BeB⁸⁺ at a bond length of 0.5: finding a lower bound with a short, complete proof

An electron moves around two fixed nuclei on the z axis: A, of charge 5, at z = −0.25, and B, of charge 4, at z = 0.25. The boron nucleus is A, not B. The electron's distances are a from A and b from B. E is the ground-state energy. In atomic units, without the constant Coulomb energy between A and B,
  H = −∇²/2 + V, with V = −5/a − 4/b.
A large variational calculation gives a computed E, which guides the searches but is not used in the proofs. The task is to prove a lower bound without a basis set, and to find an upper bound.

Use the prolate spheroidal coordinates λ = 2(a + b) and μ = 2(a − b), and let p = λ² − μ², so that λ ≥ 1, −1 ≤ μ ≤ 1 and V = 4μ/p − 36λ/p. The lowest state is unique and has no nodes, so it is a function of λ and μ. With Δ = ∇²,
  |∇λ|² = 16(λ² − 1)/p, |∇μ|² = 16(1 − μ²)/p, ∇λ·∇μ = 0, Δλ = 32λ/p, Δμ = −32μ/p.

The local energy of φ = exp(−S) is
  W = Hφ/φ = V + ΔS/2 − |∇S|²/2.
For any state ψ of this form, integration by parts gives ⟨ψ|H − W|ψ⟩ = ∫|∇ψ − ψ∇φ/φ|²/2 ≥ 0, so E ≥ inf W (Barta's inequality). Here S must be finite inside the region. It may have cusps, but no kink across a surface, which would add a delta function to W. To be checked by hand, the proof must be short, so allow at most 25 terms in the numerator of W minus a constant, as one fraction in λ and μ. Limits are for ε → 0⁺. Proved bounds are rounded outwards, the window comes from the printed bounds, and its percentage is rounded up.

A beam search adds simple terms to S one at a time, within that limit, with constants sized from the variational calculation. At each step it keeps up to three forms of S, judged by their gap to the computed E and the length of the numerator, and in all it tries about 130. The steps below retrace the start of the winning form, and show in hindsight that all but the last fall short of the final bound. Each new term is compared with others that are picked afterwards, from those that do clearly worse, or from the best few of those that are too long for the search.

Start with S = αλ + βμ, for which
  W = −8α²(λ² − 1)/p − 8β²(1 − μ²)/p + 4(4α − 9)λ/p + 4(1 − 4β)μ/p.
A search over simple configurations finds a few that bound inf W from above.
  At λ = 1 + ε, μ = −1 (at A), εW tends to C₁ = 8α + 8β − 20, which must not be negative.
  At λ = 1.5, μ = 1 (on the axis, 0.13 from B), W is W₁ = −8α² + 96α/5 − 64β/5 − 40.
So inf W ≤ W₁ + 8C₁/5 = −8α² + 32α − 72 = −40 − 8(α − 2)². Whatever the coefficients, that is at most −40.

Some candidates for a term γf, with all the coefficients optimized (computed):
  f | terms in the numerator | best γ | inf W
  μ² | 7 | −0.42 | −22.8
  μ²/(1 + μ²) | 21 | −1.1 | −27.0
The winning form has f = μ², for which Δf = 32(1 − 3μ²)/p, so that S = αλ + βμ + γμ² and
  W = 16γ(1 − μ²)/p − 8α²(λ² − 1)/p + 4(4α − 9)λ/p + 4(1 − 4β)μ/p − 32γμ²/p − 8(1 − μ²)(β + 2γμ)²/p.
A search over simple configurations finds a few that bound inf W from above.
  At λ = 1.5, μ = −2/3 (0.21 from A), W is W₁ = −72α²/13 − 32β²/13 + 256βγ/39 − 512γ²/117 + 864α/65 + 384β/65 − 192γ/65 − 408/13.
  At λ = 1, μ = −2/3 (between A and B, 0.083 from A), W is W₂ = −8β² + 64βγ/3 − 128γ²/9 + 144α/5 + 96β/5 − 48γ/5 − 348/5.
  At λ = 1.5, μ = 1 (on the axis, 0.13 from B), W is W₃ = −8α² + 96α/5 − 64β/5 − 128γ/5 − 40.
So inf W ≤ 481W₁/696 + W₂/6 + 33W₃/232 = −144α²/29 − 88β²/29 + 704βγ/87 − 1408γ²/261 + 2424α/145 + 792β/145 − 1056γ/145 − 5652/145 = −16277/725 − (60α − 101)²/725 − 22(30β − 40γ − 27)²/6525. Whatever the coefficients, that is at most −22.45.

Some candidates for a term δf, with all the coefficients optimized (computed):
  f | terms in the numerator | best δ | inf W
  λμ² | 13 | no gain (meaning under about 1% of what is left to gain)
  μ³ | 9 | −0.071 | −22.20
  λμ | 11 | no gain
  μ²/(1 + λ) | 22 | 0.13 | −22.76
The winning form has f = μ³, for which Δf = 96(μ − 2μ³)/p, so that S = αλ + βμ + γμ² + δμ³ and
  W = 16γ(1 − μ²)/p − 8α²(λ² − 1)/p + 4(4α − 9)λ/p + 4(1 − 4β)μ/p + 48δμ(1 − μ²)/p − 32γμ²/p − 48δμ³/p − 8(1 − μ²)(β + 2γμ + 3δμ²)²/p.
A search over simple configurations finds a few that bound inf W from above.
  At λ = 1.5, μ = −0.75 (0.19 from A), W is W₁ = −160α²/27 − 56β²/27 + 56βγ/9 − 7βδ − 14γ²/3 + 21γδ/2 − 189δ²/32 + 128α/9 + 64β/9 − 176γ/27 + 8δ/3 − 304/9.
  At λ = 1.25, μ = 2/3 (0.15 from B), W is W₂ = −648α²/161 − 640β²/161 − 5120βγ/483 − 5120βδ/483 − 10240γ²/1449 − 20480γδ/1449 − 10240δ²/1449 + 2880α/161 − 1536β/161 − 768γ/161 + 512δ/161 − 6096/161.
So inf W ≤ 2160W₁/3287 + 1127W₂/3287 = −17336α²/3287 − 8960β²/3287 + 4480βγ/9861 − 81200βδ/9861 − 162400γ²/29583 + 60760γδ/29583 − 372995δ²/59166 + 50880α/3287 + 4608β/3287 − 1024γ/173 + 9344δ/3287 − 115632/3287, which is concave. Whatever the coefficients, that is at most −22.1.

Some candidates for a term ηf, with all the coefficients optimized (computed):
  f | terms in the numerator | best η | inf W
  λμ | 14 | no gain
  μ²/(1 + λ) | 30 | 0.22 | −22.13
  1/λ | 12 | 0.072 | −21.95
  ln(2 − μ²) | 17 | −0.080 | −22.09
  μ/λ | 18 | no gain
The winning form has f = 1/λ, for which Δf = −32/(λ³p), so that S = αλ + βμ + γμ² + δμ³ + η/λ.
The winning form has one more term, μ⁴, which raises inf W to about −21.78 (computed). But no short proof is found beyond this step, so stop here.
This step's optimum has α ≈ 1.53, β ≈ 0.363, γ ≈ −0.455, δ ≈ −0.0698 and η ≈ 0.0717. To leave room to round the coefficients, aim for E ≥ −22. No short proof of that is found, so settle for E ≥ −22.06. The best bound proved along the way is E ≥ −21.8, with S = 611λ/400 + 39μ/100 − 37μ²/80 − 11μ³/200 + 3/(40λ) + μ⁴/40, but its proof is not short enough to check by hand.

Round the coefficients to fractions one at a time, optimizing the rest again. Repeat with larger denominators, and keep the shortest proof found. With S = 1.54λ + 0.38μ − 0.45μ² − 0.06μ³ + 0.08/λ,
  p(V + 22.06) = 22.06λ² − 36λ + 4μ − 22.06μ²
  pΔS/2 = 24.64λ − 1.28/λ³ − 7.2 − 8.96μ + 21.6μ² + 5.76μ³
  p|∇S|²/2 = 8(1.54 − 0.08/λ²)²(λ² − 1) + 8(1 − μ²)(0.38 − 0.9μ − 0.18μ²)²
The variables separate, as p(W + 22.06) = F + G with
  F = −1.28/λ³ − 11.36λ + 22.06λ² − 8(1.54 − 0.08/λ²)²(λ² − 1)
  G = −7.2 − 4.96μ − 0.46μ² + 5.76μ³ − 8(1 − μ²)(0.38 − 0.9μ − 0.18μ²)²
Numerically, F is lowest near λ = 1.00, at 9.420, and G near μ = −0.66, at −9.404. As p > 0, it is enough to prove F ≥ 9.41 and G ≥ −9.41.
Clearing the denominators of F,
  N = 2500λ⁴(F − 9.41) = 128 − 3200λ − 5056λ² + 28835λ⁴ − 28400λ⁵ + 7718λ⁶
Put λ = 1 + w, with w ≥ 0. Then
  N = 25 + 6336w − 276w² − 14300w³ + 2605w⁴ + 17908w⁵ + 7718w⁶
Rounding each coefficient down gives N ≥ 5Q, where
  Q = 5 + 1260w − 56w² − 3000w³ + 520w⁴ + 3400w⁵ + 1540w⁶
    Its terms come closest to cancelling near w = 0.69, so try simple squares, including some that are small there, and choose among them by linear programming:
    = 800w(1 − 2w²)² + 10w(2 − 3w)² + 5 + 420w + 64w² + 110w³ + 520w⁴ + 200w⁵ + 1540w⁶
Clearing the denominators of G,
  M = 2500(9.41 + G) = 2637 + 1280μ − 11726μ² − 5760μ³ + 12816μ⁴ + 6480μ⁵ + 648μ⁶
Put μ = 2v − 1, with 0 ≤ v ≤ 1. Then
  M = 2375 − 30600v + 109480v² − 41472v³ − 157824v⁴ + 82944v⁵ + 41472v⁶
    Its terms come closest to cancelling near v = 0.83, so try simple squares, including some that are small there, and choose among them by linear programming:
    = (5 − 36v + 36v²)²(815 + 1152v + 288v²)/9 + 100(1 − 6v + 6v²)² + 100/9
In the final forms, every term is a product of squares and of factors that are nonnegative in the allowed ranges, so W ≥ −22.06 everywhere, and E ≥ −22.06.

For an upper bound, try ψ = P exp(−S), with S = αλ and P a polynomial. With the parameters optimized (computed), a constant polynomial gives −20.584.
For one more term in it, 10 candidates are tried. The best, and a few of those that do clearly worse, would give:
  λ²μ²: −20.923
  μ²: −21.143
  λμ²: −21.093
Keep μ².
The other nine are tried for the next term, and are listed in the same way:
  μ³: −21.346
  μ⁴: −21.146
  μ: −21.528
Keep μ.

Take S = 3λ/2 and P = 6 + 4μ² − 3μ. By the variational principle E ≤ ⟨WP² + |∇P|²/2⟩/⟨P²⟩, where ⟨X⟩ is the mean of X with weight exp(−2S). Here
  W = V + ΔS/2 − |∇S|²/2 = 2(9 − 6λ + 2μ − 9λ²)/p
  P² = 36 − 36μ + 57μ² − 24μ³ + 16μ⁴
  |∇P|²/2 = 8(9 − 48μ + 55μ² + 48μ³ − 64μ⁴)/p
The volume element is proportional to λ² − μ², with μ from −1 to 1 and λ from 1 to ∞. Every integrand is then a polynomial times exp(−kλ), and the integrals Aₙ of λⁿ exp(−kλ) obey Aₙ = A₀ + nAₙ₋₁/k.
With the exact means, ⟨P²⟩ ≈ 54.1592 and ⟨WP² + |∇P|²/2⟩ = −8160/7, which proves E ≤ −21.523.

Together, −22.06 ≤ E ≤ −21.523, a window of 0.537. The continuum starts at 0, so the state is bound, and the window is at most 2.5% of its binding energy.